A moment bootstrap for the spinless t–V model on the plaquette ladder at n = 3/8

Spinless fermions move on an infinite one-dimensional lattice with sites A, B, C and D in each cell. Each cell's bonds, with the far end's cell offset in brackets, are of three types:
  α (in plaquettes): A–B, C–D, with t = 1, V = −1
  β (in plaquettes): A–C, B–D, with t = 1, V = −1
  γ (between plaquettes): B–A(1), D–C(1), with t = 0.7, V = −0.7
Each site has three bonds.

  H = Σ_bonds [−t T_ij + V n_i n_j],

with T_ij = c†_i c_j + h.c. and n_i = c†_i c_i. There are n = 3/8 fermions per site, or 3/2 per cell, and e is the ground-state energy per site. Which families of operators raise the lower bound on e most?

Bounds on e are rounded outwards (lower ones down, upper ones up), and a tiny safety margin can shift even round values. Gaps and percentages come from the rounded bounds.

For any operators O_a, the matrix ⟨O_a† O_b⟩ is positive semidefinite. The expectation values (moments) of a ground state averaged over the symmetries of H obey this. So the least energy of all symmetric moments that do, and that have the given density, is a lower bound, which a sum of squares certifies. Sites are named by position, so B1 is site B of cell 1. The equation of motion
  [c(A1), H] = −0.7 c(B0) − [c(B1) + c(C1)] − 0.7 n(B0) c(A1) − [n(B1) + n(C1)] c(A1)
suggests which O to try.

Positive density matrices on single bonds, kept throughout, give e ≥ −1.01251. At that optimum the amplitudes g = ⟨c†_i c_j⟩ around a site have Σg² = 3 × 0.375² ≈ 0.422, above Pauli's limit ⟨n⟩(1 − ⟨n⟩) = 0.375 × 0.625 ≈ 0.234. Operators are taken from windows: those of radius 0 to 7, counted in bonds, around the sites B0 A1 hold 2, 6, 10, 14, 18, 22, 26 and 30 sites. Taking as O every c_i and c†_i in the largest window gives −0.81196. With windows of radius 0, 1, 2, 3, 5 and 7 this bound is −1.01251, −0.87227, −0.82032, −0.81591, −0.81303 and −0.81196.

Upper bounds come from trial states. Uncorrelated sites, filled at random, have energy −243/1280. A Hartree–Fock state with about equal densities on all sites gives e ≤ −0.72984. Matrix-product states of bond dimension 16, 40 and 100 give e ≤ −0.74399, −0.74651 and −0.74692. A gap is the distance from a lower bound to −0.74692, relative to the energy −243/1280 + 0.74692 ≈ 0.55708 gained over the uncorrelated sites.

Each round now tries every remaining family and keeps the best. One-site operators fill the window of radius 7, and the others that of radius 6, which has 36 bonds. Here a pair i, j is a bond; l is two bonds from i; ñ_i = n_i − ½. Adjoints are included. The 6-site ρ is the density matrix of the sites A0 B0 C0 D0 A1 C1. A ground state also has ⟨[H, O]⟩ = 0, which is tried for number-conserving O of low degree whose equation needs no new moments. Each entry is the rise of the rounded lower bound, in percent of the distance 0.06504 from −0.81196 to the upper bound, and 0 stands for anything under 0.05.
family | new moments at first | round 1 | round 2 | round 3 | round 4
{n_i, c†_i c_j} | 260 | 5.7 | 1.4 | 0.4 | 0.5
c_i c_j | 74 | 0 | 0 | 0 | 0
ñ_i c_j | 380 | 51.1 | 14.2 | kept | kept
ñ_i ñ_j | 72 | 0 | 0 | 0 | 0
c_i c_l | 115 | 0 | 0 | 0 | 0
6-site ρ | 240 | 56.6 | kept | kept | kept
⟨[H, O]⟩ = 0 | 0 | no equations | 0.8 | 0.5 | kept
Once 6-site ρ is in, the gain from ⟨[H, O]⟩ = 0 grows from 0% to 0.8%. Most of what ñ_i c_j offered in round 1 is also supplied by 6-site ρ. Most of what {n_i, c†_i c_j} offered in round 1 is also supplied by 6-site ρ.

In the ladder each row adds to those above it. The last columns are some uncertified means at one optimum. Sums and limits use their unrounded values.
added | moments | largest matrix | seconds for this solve alone | lower bound | gap | T_ij on α | n_i n_j on α | T_ij on β | n_i n_j on β | T_ij on γ | Σg² | Pauli's limit
bonds only | 7 | 2 | <0.1 | −1.01251 | 48% | 0.750 | 0.000 | 0.750 | 0.000 | 0.750 | 0.422 | 0.234
c_i | 48 | 30 | <0.1 | −0.81196 | 12% | 0.525 | 0.113 | 0.410 | 0.170 | 0.412 | 0.153 | 0.234
6-site ρ | 288 | 30 | 0.2 | −0.77514 | 5.1% | 0.508 | 0.108 | 0.368 | 0.154 | 0.473 | 0.154 | 0.234
ñ_i c_j | 625 | 102 | 1 | −0.76590 | 3.4% | 0.473 | 0.120 | 0.429 | 0.134 | 0.401 | 0.142 | 0.234
⟨[H, O]⟩ = 0 | 625 | 102 | 1 | −0.76556 | 3.3% | 0.477 | 0.120 | 0.434 | 0.132 | 0.390 | 0.142 | 0.234
{n_i, c†_i c_j} | 854 | 103 | 2 | −0.76526 | 3.3% | 0.476 | 0.119 | 0.435 | 0.132 | 0.391 | 0.142 | 0.234
all the others at once | 1361 | 139 | 4 | −0.76524 | 3.3% | 0.476 | 0.119 | 0.434 | 0.132 | 0.391 | 0.142 | 0.234

From the bound −0.76526 after round 4, leaving out 6-site ρ costs 0.01237; c_i costs 0.00941; ñ_i c_j costs 0.00829; ⟨[H, O]⟩ = 0 costs 0.00040; {n_i, c†_i c_j} costs 0.00030.

The gap 0.01832 of the best bound splits among the terms of H by the difference of their uncertified means:
term | coefficient per site | mean in the bound | in the best trial state | part of the gap
T_ij on α bonds | −0.5 | 0.4758 | 0.4777 | −0.0010
n_i n_j on α bonds | −0.5 | 0.1193 | 0.1067 | 0.0063
T_ij on β bonds | −0.5 | 0.4343 | 0.4331 | 0.0006
n_i n_j on β bonds | −0.5 | 0.1323 | 0.1196 | 0.0064
T_ij on γ bonds | −0.35 | 0.3909 | 0.3879 | 0.0011
n_i n_j on γ bonds | −0.35 | 0.1360 | 0.1219 | 0.0049

Result: −0.76524 ≤ e ≤ −0.74692, a gap of 3.3%. The best mean-field energy found, −0.72984, is too high by 0.01708 to 0.03540.